A renormalized lower bound for the spin-1 XXZ chain with single-ion anisotropy

Each site n ∈ ℤ has a spin Sₙ of length 1 (ħ = 1), and

H = Σₙ [SˣₙSˣₙ₊₁ + SʸₙSʸₙ₊₁ + 2 SᶻₙSᶻₙ₊₁ + (Sᶻₙ)²].

Bound the ground-state energy per site, e, by consistent marginals that a matrix-product tensor compresses.

Bounds are rounded outwards (lower ones down, upper ones up). Gaps come from the printed numbers.

Turning every second spin by π about y makes the summand −SˣₙSˣₙ₊₁ + SʸₙSʸₙ₊₁ − 2 SᶻₙSᶻₙ₊₁ + (Sᶻₙ)², and all below is in that frame. Take the matrix-product state with A(+) = [[4, 0], [0, 0]], A(0) = [[0, 2], [2, 0]] and A(−) = [[0, 0], [0, 1]]. On the entries 11, 12, 22 of a symmetric M, its transfer map M → ΣAMAᵀ is [[16, 0, 4], [0, 4, 0], [4, 0, 1]], with leading eigenvalue 17. Contracting with the fixed point [[0.800, 0], [0, 0.200]] (shown rounded) on both sides gives ⟨SˣₙSˣₙ₊₁⟩ = 0.2353, ⟨SʸₙSʸₙ₊₁⟩ = −0.2353, ⟨SᶻₙSᶻₙ₊₁⟩ = 0.8339 and ⟨(Sᶻₙ)²⟩ = 0.8893, so e ≤ −1.249. Bond dimension χ = 48 gives e ≤ −1.266. The best product state found has −1.000, which puts the correlation energy at about 0.266. Gaps to −1.266, in brackets below, are fractions of that.

Minimizing the energy over density matrices of a window whose left and right marginals agree gives e ≥ −2.00001 on 2 sites (276%), −1.370 on 3 (39%), −1.368 on 4 (38%) and −1.297 on 5 (12%), the last in 2 s.

Beyond four sites, keep only ω = (1⊗W⊗1)ρ(1⊗W⊗1)ᵀ, of side 9χ², where W sends the inner spins to the product of their matrices: ++ → [[16, 0], [0, 0]], +0 → [[0, 8], [0, 0]], +− → [[0, 0], [0, 0]], 0+ → [[0, 0], [8, 0]], 00 → [[4, 0], [0, 4]], 0− → [[0, 2], [0, 0]], −+ → [[0, 0], [0, 0]], −0 → [[0, 0], [2, 0]], −− → [[0, 0], [0, 1]], and so on. If R and L multiply in one more spin's matrix on the right and on the left, the next length's ω′ ⪰ 0 has tr_right ω′ = (1⊗R)ω(1⊗R)ᵀ and tr_left ω′ = (L⊗1)ω(L⊗1)ᵀ. The state is also averaged over the rotation by π about z and the rotation by π about x, which the four-site ρ must respect. The true state meets all these conditions whatever the tensor, so each entry below is a lower bound on e. A column ends when it stalls, closes the gap or grows costly.

sites | side of ρ | the tensor above | a χ = 3 tensor with energy −1.259
6 | 729 | −1.298 (12%), 0.2 s | −1.296 (11%), 2 s
8 | 6561 | −1.290 (9.0%), 0.3 s | −1.285 (7.1%), 3 s
12 | 3¹² | −1.290 (9.0%), 0.8 s | −1.284 (6.8%), 8 s
16 | 3¹⁶ | −1.290 (9.0%), 1 s | −1.284 (6.8%), 15 s

Compression leaves a gap of 0.018 at best in this table, 1.7 times smaller than the 0.031 of five full sites. A random χ = 2 tensor gives −1.318 (20%) on 12 sites. Altogether −1.284 ≤ e ≤ −1.266. The lower bound comes from the table's entry for 16 sites and χ = 3, and the upper from the state with χ = 48, by separate certificates that are not printed.

uncertified mean, in the turned frame | optimum on 16 sites, χ = 3 | a trial state of large χ
SˣₙSˣₙ₊₁ | 0.3311 | 0.2894
SʸₙSʸₙ₊₁ | −0.3311 | −0.2894
SᶻₙSᶻₙ₊₁ | 0.7157 | 0.7677
(Sᶻₙ)² | 0.8106 | 0.8475